# Second-order perturbation theory made rigorous with dressed annihilators: two C–H σ bonds of spiropentane with its C5–H13 bond stretched to 1.25 Å

Spiropentane (C₅H₈, SMILES C1CC12CC2, with its heavy atoms numbered from the left), with its C5–H13 bond stretched from 1.08 to 1.25 Å. Bond lengths in Å: C5–H12 1.08. We keep 4 electrons in 4 localized RHF/6-31G* orbitals, and freeze the other 34. Filled in the mean field: 1 = σ(C5–H13), 2 = σ(C5–H12). Empty: 3 = σ*(C5–H12), 4 = σ*(C5–H13).

H = Σ h_pq E_pq + ½ Σ (pq|rs) (E_pq E_rs − δ_qr E_ps), where E_pq = a†_p↑ a_q↑ + a†_p↓ a_q↓. It is defined by these rounded integrals, in units of 5 millihartree, with h_pq = h_qp and (pq|rs) = (qp|rs) = (rs|pq). Any others are zero.
h11 = −396, h22 = −426, h33 = −245, h44 = −265, h12 = −26, h13 = −9, h14 = −39, h23 = −33, h24 = −9, h34 = −10
(11|11) = 127, (11|22) = 77, (11|33) = 79, (11|44) = 120, (22|22) = 140, (22|33) = 129, (22|44) = 81, (33|33) = 129, (33|44) = 83, (44|44) = 124
(12|12) = 3, (13|13) = 4, (14|14) = 32, (23|23) = 31, (24|24) = 4, (34|34) = 4
(11|12) = 4, (11|14) = 1, (11|23) = 17, (11|24) = 6, (11|34) = 1, (22|12) = 2, (22|13) = 6, (22|14) = 20, (22|23) = 1, (22|24) = −1, (22|34) = 1, (33|12) = 1, (33|13) = 5, (33|14) = 22, (33|23) = −1, (33|24) = −1, (44|12) = 3, (44|13) = −1, (44|23) = 20, (44|24) = 5
(12|13) = 2, (12|14) = 2, (12|23) = 2, (12|24) = 3, (12|34) = 3, (13|14) = 1, (13|23) = −1, (13|24) = 2, (13|34) = 3, (14|23) = 8, (14|24) = −1, (14|34) = −1, (23|24) = 1, (23|34) = −2, (24|34) = 3

Proved bounds are rounded outwards, and the gaps between them come from the printed numbers. Means, estimates and other approximate numbers below are rounded one at a time, so a list of them can miss its exact total in the last digit, and one that shows as zero may just be small.

The aim is to bound the lowest energy E of 4 electrons from below. The plan, which follows Hastings, is to square operators that annihilate the ground state to first order in the repulsion. Write E12 for E_pq with p = 1 and q = 2, n1 = E11, T12 = E12 + E21, a1 = a_1↑ and |A|² = A†A.

## Normal order about the mean field

The mean-field determinant Φ = |2200⟩ has the energy −1075, which is worked out below. Let i and j run over its filled orbitals and a and b over its empty ones, and count holes and excited electrons by x1 = 2 − n1, x2 = 2 − n2, x3 = n3 and x4 = n4. Then
H = −1075 + F + V + V† + W,
where V = ½ Σ (ia|jb) E_ai E_bj excites two electrons:
V = 2 E31² + E31E41 − E31E32 + 2 E31E42 + 16 E41² + 8 E41E32 − E41E42 + 15.5 E32² + E32E42 + 2 E42²
W is the rest of the repulsion, written with operators X_pq (p ≤ q) that give zero on Φ: the de-excitations E_ia, the T_ij and T_ab, and δn_p, which is n_p less its value in Φ. It is Σ (pq|rs) X_pq† X_rs, with a factor ½ on each term in which neither X is a de-excitation. That leaves a one-electron operator F. It is the Fock operator, measured from Φ,
118 x1 + 135 x2 + 136 x3 + 101 x4 − 20 T12 + T13 − T14 − 8 T34
less the self-repulsion that W gives to a single hole or excited electron, which is ½ Σ_k (ik|kj) or ½ Σ_c (ac|cb), summed over the orbitals on its own side:
F = 53 x1 + 63.5 x2 + 69.5 x3 + 37 x4 − 17 T12 + T13 − T14 − 8 T34

## A trial state

H is small enough to diagonalize numerically, so we use the ground state and its energy to choose a short trial state, allowing up to seven configurations and 26 determinants in all. For an upper bound, mix these configurations, where |↑↓02⟩ means a†_1↑ a†_2↓ a†_4↑ a†_4↓ acting on the vacuum, and so on:
φ1 = |2200⟩
φ2 = |0202⟩
φ3 = |2020⟩
φ4 = |↑↑↓↓⟩ − 2|↑↓↑↓⟩ + |↑↓↓↑⟩ + |↓↑↑↓⟩ − 2|↓↑↓↑⟩ + |↓↓↑↑⟩
φ5 = |0022⟩
φ6 = |↑↓02⟩ − |↓↑02⟩
φ7 = |2002⟩
The determinant |2200⟩ has the energy −2·396 − 2·426 + 127 + 140 + 4·77 − 2·3 = −1075. By the Slater–Condon rules, the lower triangle of ⟨φi|H + 1075|φj⟩ is
φ1: 0
φ2: 32, 273
φ3: 31, 0, 357
φ4: 48, 30, 30, 4068
φ5: 0, 31, 32, 48, 632
φ6: 2, −34, 0, 54, −2, 586
φ7: 4, 3, 4, −18, 4, −30, 420
Take ψ = 100 φ1 − 12 φ2 − 9 φ3 − φ4 + φ5 − φ6 − φ7. Then ⟨ψ|H + 1075|ψ⟩ = −70285 and ⟨ψ|ψ⟩ = 10241, so E ≤ −1075 − 70285/10241 ≤ −1081.86.

For comparison, second-order perturbation theory lowers the energy by Σ (ia|jb)(2 (ia|jb) − (ib|ja))/(ε_a + ε_b − ε_i − ε_j). With the diagonal of the Fock matrix as ε, and one term for each set of orbitals, that is 16/508 + 2/473 + 2/525 + 208/490 + 1024/438 + 2/455 + 961/542 + 2/507 + 16/472 ≈ 4.62. It is an estimate, and not a bound in either direction.

## Dropping the rest of the repulsion

W gives zero on Φ, so dropping it costs nothing at first order. But it has to be nonnegative, and the factor ½, or the rounding of the integrals, can spoil that. Here T12² has the coefficient 1.5, |E24|² has 4 and each of their cross terms 3, whose square is more than the product. Add a little of some |X|², and pay for that out of F, using |E_ia|² ≤ x_i + x_a, δn_p² ≤ 2 x_p, and T_pq² ≤ 2 x_p + 2 x_q for two filled or two empty orbitals. Where W has some to spare, it can give to F instead, because an integer q has q² ≥ ±q. We tune these amounts numerically for the best bound, together with the weights of the squares in the next section.

Since the δn add up to zero, δn4 can be eliminated, and an exact Cholesky factorization of the coefficients then shows that
W + 5 δn3² + 2.4 δn4² + 0.6 T12² + 2.7|E13|² + 2.5|E24|² + 0.9 T34² − 5.9 δn1² − 8.6 δn2² ≥ 0.
The terms after W are at most −2 x1 − 4.9 x2 + 14.5 x3 + 9.1 x4, which comes out of F.

## Dressing the annihilators

To first order the ground state is (1 − ½ Σ t_iajb E_ai E_bj) Φ, for some amplitudes t. To that order it is annihilated by a_a + θ_a and by a_i† + θ_i, where
θ_a = Σ t_iajb a_i E_bj (summed over i, j, b) and θ_i = −Σ t_iajb a_a† E_bj (summed over a, j, b).
Square each of these with a weight w_p, and add its partner w_p |θ_p†|², and the same for spin down. The squares contain w_p x_p, which comes out of F. Their cross terms add up to exactly V + V† if
t_iajb = (ia|jb)/(w_i + w_a + w_j + w_b).
What remains is the anticommutator w_p (θ†θ + θθ†), in which the partner has cancelled the terms with six fermion operators. To bound it, expand θ = Σ c_m m, where each m is a different product of three operators that create holes or excited electrons. Each m†m + mm† is at most 1. If m and m′ have no factor in common, m† anticommutes with m′. If they share one or two factors, their cross terms are at most ½ |c c′| or |c c′| times the number of holes and excited electrons in the spin orbitals that they don't share.

The constants add up to the second-order formula with w_a in place of ε_a and −w_i in place of ε_i, so the weights should be as large as F allows. Its coefficients of x, after paying for W, are (55, 68.4, 55, 27.9). There are as many holes as excited electrons, so a chemical potential can move any amount from one side to the other. Only the sums w_i + w_a matter, and the tightest limit is about w1 + w4 ≤ 82.9. It can be worth exceeding a limit, but then the leftover one-electron operator goes negative, and that is paid for below. To avoid that, some must also be kept back for the cross terms, and a term b T_pq between two filled or two empty orbitals needs the amounts kept back from them to have a product of about b² or more. We alternate between tuning and adjusting what is kept back for the cross terms, and stop after three adjustments. Tuning the weights numerically, together with the changes to W, gives
w1 = 28, w2 = 28, w3 = 55, w4 = 28
The second-order formula then gives 16/166 + 2/139 + 2/166 + 208/139 + 1024/112 + 2/112 + 961/166 + 2/139 + 16/112 ≈ 16.73.
With Σ for the sum over the two spins, and rounding up,
θ1 = −(4/166) a3†E31 − (1/139) a3†E41 + (1/166) a3†E32 − (2/139) a3†E42 − (1/139) a4†E31 − (32/112) a4†E41 − (8/139) a4†E32 + (1/112) a4†E42
28 Σ (θ1†θ1 + θ1θ1†) ≤ 4.92 + 0.61 x1 + 0.71 x2 + 0.97 x3 + 0.92 x4
θ2 = (1/166) a3†E31 − (8/139) a3†E41 − (31/166) a3†E32 − (1/139) a3†E42 − (2/139) a4†E31 + (1/112) a4†E41 − (1/139) a4†E32 − (4/112) a4†E42
28 Σ (θ2†θ2 + θ2θ2†) ≤ 2.34 + 0.54 x1 + 0.43 x2 + 0.73 x3 + 0.79 x4
θ3 = (4/166) a1E31 + (1/139) a1E41 − (1/166) a1E32 + (2/139) a1E42 − (1/166) a2E31 + (8/139) a2E41 + (31/166) a2E32 + (1/139) a2E42
55 Σ (θ3†θ3 + θ3θ3†) ≤ 4.52 + 1.34 x1 + 1.24 x2 + 0.8 x3 + x4
θ4 = (1/139) a1E31 + (32/112) a1E41 + (8/139) a1E32 − (1/112) a1E42 + (2/139) a2E31 − (1/112) a2E41 + (1/139) a2E32 + (4/112) a2E42
28 Σ (θ4†θ4 + θ4θ4†) ≤ 4.96 + 1.07 x1 + 1.12 x2 + 0.72 x3 + 0.62 x4

Subtracting all this leaves the one-electron operator
23.44 x1 + 36.9 x2 − 3.22 x3 − 3.43 x4 − 17 T12 + T13 − T14 − 8 T34
It is zero in Φ. Filling the lowest eigenvectors of its matrix, with their eigenvalues bounded in exact arithmetic, shows that it is never below −0.19. Hence
E ≥ −1075 − 4.92 − 2.34 − 4.52 − 4.96 − 0.19 = −1091.93

The lower bound is at most 10.07 below the upper bound. Evaluating each nonnegative part in ψ shows where that slack lies.

| part | slack |
| --- | --- |
| the squares of the dressed operators | 5.48 |
| their partners | 0.20 |
| the bounds on the anticommutators | 0.35 |
| the dropped W, and the bounds on the terms added to it | 2.74 |
| the leftover one-electron operator | 1.30 |

We also tried keeping parts of |E14|² and |E23|² back from W and dressing them too, but that raised the bound by only about 0.56, so we stay with the simpler proof. For such a try we roughly estimate each de-excitation's gain, and take up to four, in the order of their orbitals, from those whose estimates are over 8% of the largest.

## Result

So −1091.93 ≤ E ≤ −1081.86 is proved for this Hamiltonian. The window is 10.07 wide (about 50 millihartree), against the 6.86 by which the upper bound lies below the mean-field determinant. Diagonalizing in floating point gives E ≈ −1081.99, which isn't part of the proof.

# The same method for one C–H σ bond and one C–O σ bond of dioxirane

Dioxirane (CH₂O₂, SMILES C1OO1, with its heavy atoms numbered from the left). Bond lengths in Å: C–O2 1.36; C–H5 1.09. We keep 4 electrons in 4 localized RHF/6-31G* orbitals, and freeze the other 20. Filled in the mean field: 1 = σ(C–O2), 2 = σ(C–H5). Empty: 3 = σ*(C–H5), 4 = σ*(C–O2).

H = Σ h_pq E_pq + ½ Σ (pq|rs) (E_pq E_rs − δ_qr E_ps), where E_pq = a†_p↑ a_q↑ + a†_p↓ a_q↓. It is defined by these rounded integrals, in millihartree, with h_pq = h_qp and (pq|rs) = (qp|rs) = (rs|pq). Any others are zero.
h11 = −2486, h22 = −2226, h33 = −1309, h44 = −1535, h12 = −103, h13 = −31, h14 = −64, h23 = −177, h24 = −72, h34 = −54
(11|11) = 807, (11|22) = 386, (11|33) = 390, (11|44) = 675, (22|22) = 716, (22|33) = 647, (22|44) = 445, (33|33) = 637, (33|44) = 444, (44|44) = 647
(12|12) = 11, (13|13) = 11, (14|14) = 172, (23|23) = 157, (24|24) = 28, (34|34) = 25
(11|12) = 14, (11|13) = −2, (11|14) = −98, (11|23) = 86, (11|24) = 41, (11|34) = 17, (22|12) = 8, (22|13) = 20, (22|14) = 89, (22|23) = 13, (22|34) = 11, (33|12) = 5, (33|13) = 16, (33|14) = 85, (33|23) = −5, (33|24) = −2, (33|34) = 6, (44|12) = 10, (44|13) = −1, (44|14) = −18, (44|23) = 108, (44|24) = 25, (44|34) = 5
(12|13) = 9, (12|14) = 11, (12|23) = 8, (12|24) = 15, (12|34) = 13, (13|14) = 10, (13|23) = −4, (13|24) = 12, (13|34) = 14, (14|23) = 35, (14|24) = −4, (14|34) = −5, (23|24) = 6, (23|34) = −8, (24|34) = 22

The aim is to bound the lowest energy E of 4 electrons from below.

## Normal order about the mean field

The mean-field determinant Φ = |2200⟩ has the energy −6379, which is worked out below. Let i and j run over its filled orbitals and a and b over its empty ones, and count holes and excited electrons by x1 = 2 − n1, x2 = 2 − n2, x3 = n3 and x4 = n4. Then
H = −6379 + F + V + V† + W,
where V = ½ Σ (ia|jb) E_ai E_bj excites two electrons:
V = 5.5 E31² + 10 E31E41 − 4 E31E32 + 12 E31E42 + 86 E41² + 35 E41E32 − 4 E41E42 + 78.5 E32² + 6 E32E42 + 14 E42²
W is the rest of the repulsion, written with operators X_pq (p ≤ q) that give zero on Φ: the de-excitations E_ia, the T_ij and T_ab, and δn_p, which is n_p less its value in Φ. That leaves a one-electron operator F. It is the Fock operator, measured from Φ,
918 x1 + 749 x2 + 597 x3 + 505 x4 − 81 T12 − T13 + T14 − T23 − T24 − 14 T34
less the self-repulsion that W gives to a single hole or excited electron, which is ½ Σ_k (ik|kj) or ½ Σ_c (ac|cb), summed over the orbitals on its own side:
F = 509 x1 + 385.5 x2 + 266 x3 + 169 x4 − 70 T12 − T13 + T14 − T23 − T24 − 19.5 T34

## A trial state

H is small enough to diagonalize numerically, so we use the ground state and its energy to choose a short trial state, allowing up to seven configurations and 26 determinants in all. For an upper bound, mix these configurations, where |↑↓02⟩ means a†_1↑ a†_2↓ a†_4↑ a†_4↓ acting on the vacuum, and so on:
φ1 = |2200⟩
φ2 = |0202⟩
φ3 = |2020⟩
φ4 = |↑↑↓↓⟩ − 2|↑↓↑↓⟩ + |↑↓↓↑⟩ + |↓↑↑↓⟩ − 2|↓↑↓↑⟩ + |↓↓↑↑⟩
φ5 = |2002⟩
φ6 = |0022⟩
φ7 = |↑↓02⟩ − |↓↑02⟩
The determinant |2200⟩ has the energy −2·2486 − 2·2226 + 807 + 716 + 4·386 − 2·11 = −6379. By the Slater–Condon rules, the lower triangle of ⟨φi|H + 6379|φj⟩ is
φ1: 0
φ2: 172, 1944
φ3: 157, 0, 1771
φ4: 210, 132, 132, 23442
φ5: 28, 11, 25, −78, 2147
φ6: 0, 157, 172, 210, 11, 3701
φ7: 8, −142, 0, 186, −130, −8, 3362
Take ψ = 500 φ1 − 44 φ2 − 44 φ3 − 4 φ4 − 6 φ5 + 4 φ6 − 3 φ7. Then ⟨ψ|H + 6379|ψ⟩ = −7826298 and ⟨ψ|ψ⟩ = 254134, so E ≤ −6379 − 7826298/254134 ≤ −6409.7.

For comparison, second-order perturbation theory lowers the energy by Σ (ia|jb)(2 (ia|jb) − (ib|ja))/(ε_a + ε_b − ε_i − ε_j). With the diagonal of the Fock matrix as ε, and one term for each set of orbitals, that is 121/3030 + 200/2938 + 32/2861 + 3796/2769 + 29584/2846 + 32/2677 + 24649/2692 + 72/2600 + 784/2508 ≈ 21.4.

## Dropping the rest of the repulsion

W gives zero on Φ, so dropping it costs nothing at first order. But it has to be nonnegative, and the factor ½, or the rounding of the integrals, can spoil that. Here |E24|² has the coefficient 28, T34² has 12.5 and each of their cross terms 22, whose square is more than the product. Add a little of some |X|², and pay for that out of F, using |E_ia|² ≤ x_i + x_a, δn_p² ≤ 2 x_p, and T_pq² ≤ 2 x_p + 2 x_q for two filled or two empty orbitals. Where W has some to spare, it can give to F instead, because an integer q has q² ≥ ±q.

Since the δn add up to zero, δn4 can be eliminated, and an exact Cholesky factorization of the coefficients then shows that
W + 2 δn1² + 12 δn3² + 4 T12² + 10|E13|² + 20|E24|² + 5 T34² − 36 δn2² − 6 δn4² ≥ 0.
The terms after W are at most 22 x1 − 8 x2 + 44 x3 + 24 x4, which comes out of F.

## Dressing the annihilators

The constants add up to the second-order formula with w_a in place of ε_a and −w_i in place of ε_i, so the weights should be as large as F allows. Its coefficients of x, after paying for W, are (487, 393.5, 222, 145). Only the sums w_i + w_a matter, and the tightest limit is about w2 + w4 ≤ 538.5. It can be worth exceeding a limit, but then the leftover one-electron operator goes negative, and that is paid for below. Tuning the weights numerically, together with the changes to W, gives
w1 = 311, w2 = 207, w3 = 289, w4 = 207
The second-order formula then gives 121/1200 + 200/1118 + 32/1096 + 3796/1014 + 29584/1036 + 32/932 + 24649/992 + 72/910 + 784/828 ≈ 58.5.
With Σ for the sum over the two spins, and rounding up,
θ1 = −(11/1200) a3†E31 − (10/1118) a3†E41 + (4/1096) a3†E32 − (12/1014) a3†E42 − (10/1118) a4†E31 − (172/1036) a4†E41 − (35/1014) a4†E32 + (4/932) a4†E42
311 Σ (θ1†θ1 + θ1θ1†) ≤ 18.5 + 2.4 x1 + 2.8 x2 + 4 x3 + 3.8 x4
θ2 = (4/1096) a3†E31 − (35/1014) a3†E41 − (157/992) a3†E32 − (6/910) a3†E42 − (12/1014) a4†E31 + (4/932) a4†E41 − (6/910) a4†E32 − (28/828) a4†E42
207 Σ (θ2†θ2 + θ2θ2†) ≤ 11.7 + 1.9 x1 + 1.7 x2 + 3.3 x3 + 3.5 x4
θ3 = (11/1200) a1E31 + (10/1118) a1E41 − (4/1096) a1E32 + (12/1014) a1E42 − (4/1096) a2E31 + (35/1014) a2E41 + (157/992) a2E32 + (6/910) a2E42
289 Σ (θ3†θ3 + θ3θ3†) ≤ 15.7 + 3.2 x1 + 3 x2 + 2.1 x3 + 2.5 x4
θ4 = (10/1118) a1E31 + (172/1036) a1E41 + (35/1014) a1E32 − (4/932) a1E42 + (12/1014) a2E31 − (4/932) a2E41 + (6/910) a2E32 + (28/828) a2E42
207 Σ (θ4†θ4 + θ4θ4†) ≤ 12.8 + 3.4 x1 + 3.5 x2 + 2.2 x3 + 1.9 x4

Subtracting all this leaves the one-electron operator
165.1 x1 + 175.5 x2 − 78.6 x3 − 73.7 x4 − 70 T12 − T13 + T14 − T23 − T24 − 19.5 T34
It is zero in Φ. Filling the lowest eigenvectors of its matrix, with their eigenvalues bounded in exact arithmetic, shows that it is never below −0.5. Hence
E ≥ −6379 − 18.5 − 11.7 − 15.7 − 12.8 − 0.5 = −6438.2

The lower bound is at most 28.5 below the upper bound.

| part | slack |
| --- | --- |
| the squares of the dressed operators | 13.0 |
| their partners | 0.5 |
| the bounds on the anticommutators | 0.9 |
| the dropped W, and the bounds on the terms added to it | 10.5 |
| the leftover one-electron operator | 3.4 |
| rounding of the total and of the rows above | 0.2 |

We also tried keeping parts of |E14|² and |E23|² back from W and dressing them too, but that raised the bound by only about 0.5, so we stay with the simpler proof.

## Result

So −6438.2 ≤ E ≤ −6409.7 is proved for this Hamiltonian. The window is 28.5 millihartree wide, against the 30.7 by which the upper bound lies below the mean-field determinant. Diagonalizing in floating point gives E ≈ −6410.2, which isn't part of the proof.

# The same method for one C–H σ bond and one C–O σ bond of dioxirane with its C–H5 bond stretched to 1.60 Å

Dioxirane (CH₂O₂, SMILES C1OO1, with its heavy atoms numbered from the left), with its C–H5 bond stretched from 1.09 to 1.60 Å. Bond lengths in Å: C–O2 1.36. We keep 4 electrons in 4 localized RHF/6-31G* orbitals, and freeze the other 20. Filled in the mean field: 1 = σ(C–O2), 2 = σ(C–H5). Empty: 3 = σ*(C–H5), 4 = σ*(C–O2).

H = Σ h_pq E_pq + ½ Σ (pq|rs) (E_pq E_rs − δ_qr E_ps), where E_pq = a†_p↑ a_q↑ + a†_p↓ a_q↓. It is defined by these rounded integrals, in millihartree, with h_pq = h_qp and (pq|rs) = (qp|rs) = (rs|pq). Any others are zero.
h11 = −2422, h22 = −1783, h33 = −1398, h44 = −1434, h12 = −79, h13 = −17, h14 = −31, h23 = −209, h24 = −58, h34 = −58
(11|11) = 810, (11|22) = 343, (11|33) = 365, (11|44) = 675, (22|22) = 554, (22|33) = 536, (22|44) = 384, (33|33) = 556, (33|44) = 407, (44|44) = 646
(12|12) = 9, (13|13) = 12, (14|14) = 171, (23|23) = 164, (24|24) = 21, (34|34) = 24
(11|12) = 11, (11|13) = −15, (11|14) = −95, (11|23) = 102, (11|24) = 35, (11|34) = 28, (22|12) = 10, (22|13) = 22, (22|14) = 68, (22|23) = 12, (22|24) = 1, (22|34) = 3, (33|12) = 8, (33|13) = 20, (33|14) = 70, (33|23) = 4, (33|24) = 2, (33|34) = 1, (44|12) = 9, (44|13) = −9, (44|14) = −17, (44|23) = 125, (44|24) = 18, (44|34) = 11
(12|13) = 8, (12|14) = 12, (12|23) = 12, (12|24) = 11, (12|34) = 11, (13|14) = 18, (13|23) = −1, (13|24) = 10, (13|34) = 11, (14|23) = 37, (14|24) = −6, (14|34) = −11, (23|24) = 3, (23|34) = −1, (24|34) = 20

The aim is to bound the lowest energy E of 4 electrons from below.

## Normal order about the mean field

The mean-field determinant Φ = |2200⟩ has the energy −5692, which is worked out below. Let i and j run over its filled orbitals and a and b over its empty ones, and count holes and excited electrons by x1 = 2 − n1, x2 = 2 − n2, x3 = n3 and x4 = n4. Then
H = −5692 + F + V + V† + W,
where V = ½ Σ (ia|jb) E_ai E_bj excites two electrons:
V = 6 E31² + 18 E31E41 − E31E32 + 10 E31E42 + 85.5 E41² + 37 E41E32 − 6 E41E42 + 82 E32² + 3 E32E42 + 10.5 E42²
W is the rest of the repulsion, written with operators X_pq (p ≤ q) that give zero on Φ: the de-excitations E_ia, the T_ij and T_ab, and δn_p, which is n_p less its value in Φ. That leaves a one-electron operator F. It is the Fock operator, measured from Φ,
935 x1 + 552 x2 + 228 x3 + 492 x4 − 58 T12 − T14 − T23 + T24 − 17 T34
less the self-repulsion that W gives to a single hole or excited electron, which is ½ Σ_k (ik|kj) or ½ Σ_c (ac|cb), summed over the orbitals on its own side:
F = 525.5 x1 + 270.5 x2 − 62 x3 + 157 x4 − 47.5 T12 − T14 − T23 + T24 − 23 T34

## A trial state

H is small enough to diagonalize numerically, so we use the ground state and its energy to choose a short trial state, allowing up to seven configurations and 26 determinants in all. For an upper bound, mix these configurations, where |02↑↓⟩ means a†_2↑ a†_2↓ a†_3↑ a†_4↓ acting on the vacuum, and so on:
φ1 = |2200⟩
φ2 = |2020⟩
φ3 = |0202⟩
φ4 = |↑↑↓↓⟩ − 2|↑↓↑↓⟩ + |↑↓↓↑⟩ + |↓↑↑↓⟩ − 2|↓↑↓↑⟩ + |↓↓↑↑⟩
φ5 = |0022⟩
φ6 = |02↑↓⟩ − |02↓↑⟩
φ7 = |2002⟩
The determinant |2200⟩ has the energy −2·2422 − 2·1783 + 810 + 554 + 4·343 − 2·9 = −5692. By the Slater–Condon rules, the lower triangle of ⟨φi|H + 5692|φj⟩ is
φ1: 0
φ2: 164, 854
φ3: 171, 0, 1952
φ4: 222, 156, 156, 18192
φ5: 0, 171, 164, 222, 2810
φ6: 36, 0, −88, 306, −6, 3868
φ7: 21, 24, 9, −66, 12, 0, 1794
Take ψ = 100 φ1 − 18 φ2 − 9 φ3 − φ4 + 2 φ5 − φ6 − φ7. Then ⟨ψ|H + 5692|ψ⟩ = −494880 and ⟨ψ|ψ⟩ = 10424, so E ≤ −5692 − 494880/10424 ≤ −5739.4.

For comparison, second-order perturbation theory lowers the energy by Σ (ia|jb)(2 (ia|jb) − (ib|ja))/(ε_a + ε_b − ε_i − ε_j). With the diagonal of the Fock matrix as ε, and one term for each set of orbitals, that is 144/2326 + 648/2590 + 2/1943 + 4396/2207 + 29241/2854 + 72/2471 + 26896/1560 + 18/1824 + 441/2088 ≈ 30.0.

## Dropping the rest of the repulsion

W gives zero on Φ, so dropping it costs nothing at first order. But it has to be nonnegative, and the factor ½, or the rounding of the integrals, can spoil that. Here |E24|² has the coefficient 21, T34² has 12 and each of their cross terms 20, whose square is more than the product. Add a little of some |X|², and pay for that out of F, using |E_ia|² ≤ x_i + x_a, δn_p² ≤ 2 x_p, and T_pq² ≤ 2 x_p + 2 x_q for two filled or two empty orbitals. Where W has some to spare, it can give to F instead, because an integer q has q² ≥ ±q.

Since the δn add up to zero, δn4 can be eliminated, and an exact Cholesky factorization of the coefficients then shows that
W + 4 δn3² + 3 T12² + 10|E13|² + 15|E24|² + 4 T34² − 19 δn2² ≥ 0.
The terms after W are at most 16 x1 + 2 x2 + 26 x3 + 23 x4, which comes out of F.

## Dressing the annihilators

The constants add up to the second-order formula with w_a in place of ε_a and −w_i in place of ε_i, so the weights should be as large as F allows. Its coefficients of x, after paying for W, are (509.5, 268.5, −88, 134). Only the sums w_i + w_a matter, and the tightest limit is about w2 + w3 ≤ 180.5. It can be worth exceeding a limit, but then the leftover one-electron operator goes negative, and that is paid for below. Tuning the weights numerically, together with the changes to W, gives
w1 = 166, w2 = 54, w3 = 54, w4 = 218
The second-order formula then gives 144/440 + 648/604 + 2/328 + 4396/492 + 29241/768 + 72/656 + 26896/216 + 18/380 + 441/544 ≈ 173.9.
With Σ for the sum over the two spins, and rounding up,
θ1 = −(12/440) a3†E31 − (18/604) a3†E41 + (1/328) a3†E32 − (10/492) a3†E42 − (18/604) a4†E31 − (171/768) a4†E41 − (37/492) a4†E32 + (6/656) a4†E42
166 Σ (θ1†θ1 + θ1θ1†) ≤ 20.4 + 4.3 x1 + 5.3 x2 + 8.3 x3 + 7.8 x4
θ2 = (1/328) a3†E31 − (37/492) a3†E41 − (164/216) a3†E32 − (3/380) a3†E42 − (10/492) a4†E31 + (6/656) a4†E41 − (3/380) a4†E32 − (21/544) a4†E42
54 Σ (θ2†θ2 + θ2θ2†) ≤ 63.5 + 3.8 x1 + 3.5 x2 + 5.8 x3 + 6 x4
θ3 = (12/440) a1E31 + (18/604) a1E41 − (1/328) a1E32 + (10/492) a1E42 − (1/328) a2E31 + (37/492) a2E41 + (164/216) a2E32 + (3/380) a2E42
54 Σ (θ3†θ3 + θ3θ3†) ≤ 63.5 + 5.2 x1 + 5 x2 + 3.6 x3 + 4 x4
θ4 = (18/604) a1E31 + (171/768) a1E41 + (37/492) a1E32 − (6/656) a1E42 + (10/492) a2E31 − (6/656) a2E41 + (3/380) a2E32 + (21/544) a2E42
218 Σ (θ4†θ4 + θ4θ4†) ≤ 26.8 + 9.1 x1 + 9.7 x2 + 7.8 x3 + 6.2 x4

Subtracting all this leaves the one-electron operator
321.1 x1 + 191 x2 − 167.5 x3 − 108 x4 − 47.5 T12 − T14 − T23 + T24 − 23 T34
It is zero in Φ. Filling the lowest eigenvectors of its matrix, with their eigenvalues bounded in exact arithmetic, shows that it is never below −0.9. Hence
E ≥ −5692 − 20.4 − 63.5 − 63.5 − 26.8 − 0.9 = −5867.1

The lower bound is at most 127.7 below the upper bound.

| part | slack |
| --- | --- |
| the squares of the dressed operators | 89.6 |
| their partners | 4.5 |
| the bounds on the anticommutators | 4.5 |
| the dropped W, and the bounds on the terms added to it | 22.8 |
| the leftover one-electron operator | 6.2 |
| rounding of the total and of the rows above | 0.1 |

We also tried keeping parts of |E14|² and |E23|² back from W and dressing them too, but that raised the bound by only about 12, so we stay with the simpler proof.

## Result

So −5867.1 ≤ E ≤ −5739.4 is proved for this Hamiltonian. The window is 127.7 millihartree wide, against the 47.4 by which the upper bound lies below the mean-field determinant. Diagonalizing in floating point gives E ≈ −5740.1, which isn't part of the proof.